4 to 38 fermions held together by a logarithmic potential

N identical fermions move in the three-dimensional continuum at zero total momentum, with H = Σpᵢ²/2m + Σv(rᵢⱼ) over all pairs and v(r) = ln r. Units are ħ = m = 1. They have two spin states. Bound the bottom E of the spectrum when these hold 3 + 1, 5 + 2, 6 + 4 or 35 + 3 particles.

Bounds are rounded outwards (lower ones down, upper ones up), with each boson energy in the summary rounded up. Gaps come from the printed numbers.

Pairs. At zero total momentum H is the sum over pairs of ap² + v with a = 2/N (Hall–Post), so an even pair is above that operator's lowest even level, and an odd pair above its lowest odd one. Even pairs outnumber odd ones by at most Σ(column − row) over the Young diagram whose columns are the spin populations.
Stars. H is also half the sum, over each choice of a central particle, of the others moving independently around it in ap² + v with a = 1/(N − 1) (Lévy-Leblond). They must fill its levels by Pauli's rule. Let Fₙ be the sum of the lowest n states; labels such as 1p count the levels within a partial wave. A spin state with n particles then contributes [(N − n)Fₙ + nFₙ₋₁]/2.
Upper bounds come from determinants of oscillator orbitals, the lowest being exp(−r²/2s), filled in the order x, y, z, xx, xy, xz, yy, …. With Q quanta, their internal kinetic energy is (Q + (3/2)(N − 1))/2s, and their potential energy is a sum of Talmi integrals Iₖ, the means of v in the densities r²ᵏ exp(−r²/2s). As v is concave in r², any tangent α + λr² lies above it, and that solvable problem bounds E from the same side (envelope theory).

N = 3 + 1. At a = 1/2 the even and odd levels are at least 0.697 and 1.294. The diagram gives −2, so at least 4 of the 6 pairs are odd, and E ≥ 2 × 0.697 + 4 × 1.294 ≥ 6.570. At a = 1/3 the lowest states are at or above 0.495 (1s) and 1.091 (1p ×3), so E ≥ 0.5 F₃ + 1.5 F₂ + 1.5 F₁ = 0.5 × 2.677 + 1.5 × 1.586 + 1.5 × 0.495 ≥ 4.460. The determinant has Q = 2 and ⟨H⟩ = 3.25/s + 2I₀ + 4I₁. At s = 1.08, I₀, I₁, … ≈ 0.40330, 0.73663, so ⟨H⟩ ≈ 3.0093 + 3.7531 and E ≤ 6.763. The tangent at r = 2.17 has α ≈ 0.2747 and λ ≈ 0.1062, so E ≤ 6α + 6.5√(8λ) ≤ 7.640.

N = 5 + 2. At a = 2/7 the even and odd levels are at least 0.417 and 1.014. The diagram gives −9, so at least 15 of the 21 pairs are odd, and E ≥ 6 × 0.417 + 15 × 1.014 ≥ 17.71. At a = 1/6 the lowest states are at or above 0.148 (1s), 0.745 (1p ×3) and 0.951 (2s), so E ≥ F₅ + 2.5 F₄ + 2.5 F₂ + F₁ = 1 × 3.334 + 2.5 × 2.383 + 2.5 × 0.893 + 1 × 0.148 ≥ 11.67. The determinant has Q = 6 and ⟨H⟩ = 7.5/s + (81/16)I₀ + (231/16)I₁ − (33/16)I₂ + (57/16)I₃. At s = 0.714, I₀, I₁, … ≈ 0.1964, 0.5297, 0.7297, 0.8726, so ⟨H⟩ ≈ 10.50 + 10.25 and E ≤ 20.75. The tangent at r = 1.89 has α ≈ 0.1366 and λ ≈ 0.1400, so E ≤ 21α + 15√(14λ) ≤ 23.87.

N = 6 + 4. At a = 1/5 the even and odd levels are at least 0.2396 and 0.8364. The diagram gives −17, so at least 31 of the 45 pairs are odd, and E ≥ 14 × 0.2396 + 31 × 0.8364 ≥ 29.28. At a = 1/9 the lowest states are at or above −0.0543 (1s), 0.5425 (1p ×3), 0.7488 (2s) and 0.9146 (1d ×5), so E ≥ 2 F₆ + 3 F₅ + 3 F₄ + 2 F₃ = 2 × 3.2366 + 3 × 2.3220 + 3 × 1.5732 + 2 × 1.0307 ≥ 20.22. The determinant has Q = 10 and ⟨H⟩ = 11.75/s + (161/16)I₀ + (441/16)I₁ − (5/16)I₂ + (123/16)I₃. At s = 0.522, I₀, I₁, … ≈ 0.03977, 0.3731, 0.5731, 0.7160, so ⟨H⟩ ≈ 22.51 + 16.01 and E ≤ 38.52. The tangent at r = 1.65 has α ≈ 0.0007753 and λ ≈ 0.1837, so E ≤ 45α + 23.5√(20λ) ≤ 45.08.

N = 35 + 3. At a = 1/19 the even and odd levels are at least −0.4279 and 0.1689. The diagram gives −595, so at least 649 of the 703 pairs are odd, and E ≥ 54 × (−0.4279) + 649 × 0.1689 ≥ 86.5. At a = 1/37 the lowest states are at or above −0.7612 (1s), −0.1644 (1p ×3), 0.0419 (2s), 0.2078 (1d ×5), 0.3454 (2p ×3), 0.4786 (1f ×7), 0.4841 (3s), 0.5819 (2d ×5), 0.6854 (3p ×3) and 0.6916 (1g ×9), so E ≥ 1.5 F₃₅ + 17.5 F₃₄ + 17.5 F₃ + 1.5 F₂ = 1.5 × 13.8123 + 17.5 × 13.1207 + 17.5 × (−1.0900) + 1.5 × (−0.9256) ≥ 229.8. The determinant has Q = 107 and ⟨H⟩ = 81.25/s + ⟨V⟩. At s = 0.231, ⟨H⟩ ≈ 351.73 + 145.23 and E ≤ 497.0. The tangent at r = 1.43 has α ≈ −0.1423 and λ ≈ 0.2445, so E ≤ 703α + 162.5√(76λ) ≤ 600.5.

Summary. The first bound puts every pair in the even level. The gap is between the best lower bound and the upper one, relative to the trial state's kinetic energy.
N | no Pauli rule | parity | stars | upper bound | gap
3 + 1 | 4.182 | 6.570 | 4.460 | 6.763 | 6.4% (parity)
5 + 2 | 8.75 | 17.71 | 11.67 | 20.75 | 29% (parity)
6 + 4 | 10.78 | 29.28 | 20.22 | 38.52 | 41% (parity)
35 + 3 | −300.9 | 86.5 | 229.8 | 497.0 | 76% (stars)
Subtracting the energy of a Gaussian state of as many bosons proves that antisymmetry costs at least 6.570 − 4.326 = 2.244 for N = 4, 17.71 − 9.27 = 8.44 for N = 7, 29.28 − 11.83 = 17.45 for N = 10 and 229.8 + 284.4 = 514.2 for N = 38.